Ground-state phase diagram of the Ising model on the strained honeycomb lattice

The infinite strained honeycomb lattice has sites (0,0), (0,2), repeated with periods (1,3) and (−1,3), with metric R² = 4x² + y². Each site has a spin σ = ±1, and H = Σ J σᵢσⱼ − Σ h σᵢ, counting each pair once, with couplings labelled by symmetry class.

class | R² | example | pairs per site
1 | 4 | (0,0) to (0,2) | 1/2
2 | 5 | (1,−1) to (0,0) | 1
4′ | 16 | (0,−4) to (0,0) | 1/2

Bound the ground-state energy per site, E₀, for all real J₁, J₂, J₄′ and h.

With spatial averages M = ⟨σ⟩ and C = ⟨σᵢσⱼ⟩, the energy per site is E = −hM + (1/2)J₁C₁ + J₂C₂ + (1/2)J₄′C₄′. An inequality that holds in every state of a small cluster can be averaged over all the cluster's symmetry images. That makes it a linear constraint on these moments in any configuration, periodic or not. Below, a, b, c, … are the values on a cluster's sites, in order, and brackets give the classes of their pairs. A star marks the image under reversal of all spins.

On the pair a (0,−4), b (0,0) [in class 4′], L₁ = ⟨(1−a)(1−b)⟩ = 1 − 2M + C₄′ ≥ 0.
On (1,−1), (0,0) [in class 2], L₂ = ⟨(1−a)(1−b)⟩ = 1 − 2M + C₂ ≥ 0.
On (0,0), (0,2) [in class 1], L₃ = ⟨(1−a)(1−b)⟩ = 1 − 2M + C₁ ≥ 0.
On the 4-site cluster a (0,0), b (0,2), c (1,3), d (1,−1) [ab in class 1; bc, da in 2; cd in 4′], one of a = b, b = c, c ≠ d, d = a must fail. Their failure rates obey (1 − C₁)/2 + 2(1 − C₂)/2 + (1 + C₄′)/2 ≥ 1, or L₄ = 2 − C₁ − 2C₂ + C₄′ ≥ 0.
On the sites of L₄, one of a = b, b ≠ c, c ≠ d, d ≠ a must fail. Their failure rates obey (1 − C₁)/2 + 2(1 + C₂)/2 + (1 + C₄′)/2 ≥ 1, or L₅ = 2 − C₁ + 2C₂ + C₄′ ≥ 0.
On a (0,0), b (1,−1), c (1,3), d (0,2) [da in 1; ab, cd in 2; bc in 4′], one of a = b, b = c, c = d, d ≠ a must fail. Their failure rates obey 2(1 − C₂)/2 + (1 − C₄′)/2 + (1 + C₁)/2 ≥ 1, or L₆ = 2 + C₁ − 2C₂ − C₄′ ≥ 0.
On a (1,3), b (1,−1), c (0,0), d (0,2) [cd in 1; bc, da in 2; ab in 4′], one of a = b, b ≠ c, c ≠ d, d ≠ a must fail. Their failure rates obey (1 − C₄′)/2 + 2(1 + C₂)/2 + (1 + C₁)/2 ≥ 1, or L₇ = 2 + C₁ + 2C₂ − C₄′ ≥ 0.

These and their starred images, with the obvious 1 − C₁ ≥ 0 and 1 − C₄′ ≥ 0, enclose a polytope with 11 vertices, listed here up to reversal. As E is linear, its least value at a vertex bounds E₀ from below.

vertex | k with Lₖ = 0 | M | C₁ | C₂ | C₄′ | E
I | 1, 2, 3, 4, 6 | 1 | 1 | 1 | 1 | (J₁ + 2J₂ + J₄′ − 2h)/2
II | 1, 1*, 2, 2*, 3, 3*, 5, 7 | 0 | −1 | −1 | −1 | (−J₁ − 2J₂ − J₄′)/2
III | 1, 1*, 4, 5 | 0 | 1 | 0 | −1 | (J₁ − J₄′)/2
IV | 2, 2*, 5, 7 | 0 | 1 | −1 | 1 | (J₁ − 2J₂ + J₄′)/2
V | 1, 1*, 3, 3*, 4, 6 | 0 | −1 | 1 | −1 | (2J₂ − J₁ − J₄′)/2
VI | 3, 3*, 6, 7 | 0 | −1 | 0 | 1 | (J₄′ − J₁)/2
VII | 1, 2, 5 | 1/3 | 1 | −1/3 | −1/3 | (3J₁ − 2J₂ − J₄′ − 2h)/6
VIII | 2, 3, 7 | 1/3 | −1/3 | −1/3 | 1 | (3J₄′ − J₁ − 2J₂ − 2h)/6

Periodic structures realize these:
I: σ = +1 everywhere.
II: σ = −1 only where y ≡ 2 mod 3 (2-site cell).
III: σ = −1 only where 3x − y ≡ 0, 10 mod 12 (4-site cell).
IV: σ = −1 only where x ≡ 0 mod 2 (4-site cell).
V: σ = −1 only where y ≡ 0, 5 mod 6 (4-site cell).
VI: σ = −1 only where x + y ≡ 0 mod 4 (4-site cell).
VII: σ = −1 only where y ≡ 0, 2 mod 9 (6-site cell).
VIII: σ = −1 only where y ≡ 0, 5 mod 9 (6-site cell).

As all 11 are realized, the bound is always exact. A realized vertex is a ground state wherever no adjacent vertex (in brackets) is lower, for example:
VI: J₁ + J₂ ≥ h (I), J₁ + J₂ + h ≥ 0 (I*), J₂ + J₄′ ≤ 0 (II), J₂ ≥ J₄′ (V), J₁ ≥ J₂ + h (VIII), J₁ + h ≥ J₂ (VIII*).
VII: 2J₂ + J₄′ ≥ h (I), h ≥ 3J₁ + 2J₂ + J₄′ (II), J₂ + h ≥ J₄′ (III), 2J₄′ + h ≥ 2J₂ (IV).
VIII: J₁ + 2J₂ ≥ h (I), h ≥ J₁ + 2J₂ + 3J₄′ (II), 2J₁ + h ≥ 2J₂ (IV), J₂ + h ≥ J₁ (VI).

The last table starts from the box in which each moment has its own range, and admits the Lₖ by cluster size. It counts the region's vertices and those that a structure realizes. The searches whose results were kept took 0.02 s, with candidate clusters and inequalities already listed.

inequalities | vertices | realized | relative volume
none | 16 | 2 | 5.14
up to 2 sites | 9 | 5 | 1.29
up to 4 sites | 11 | 11 | 1.00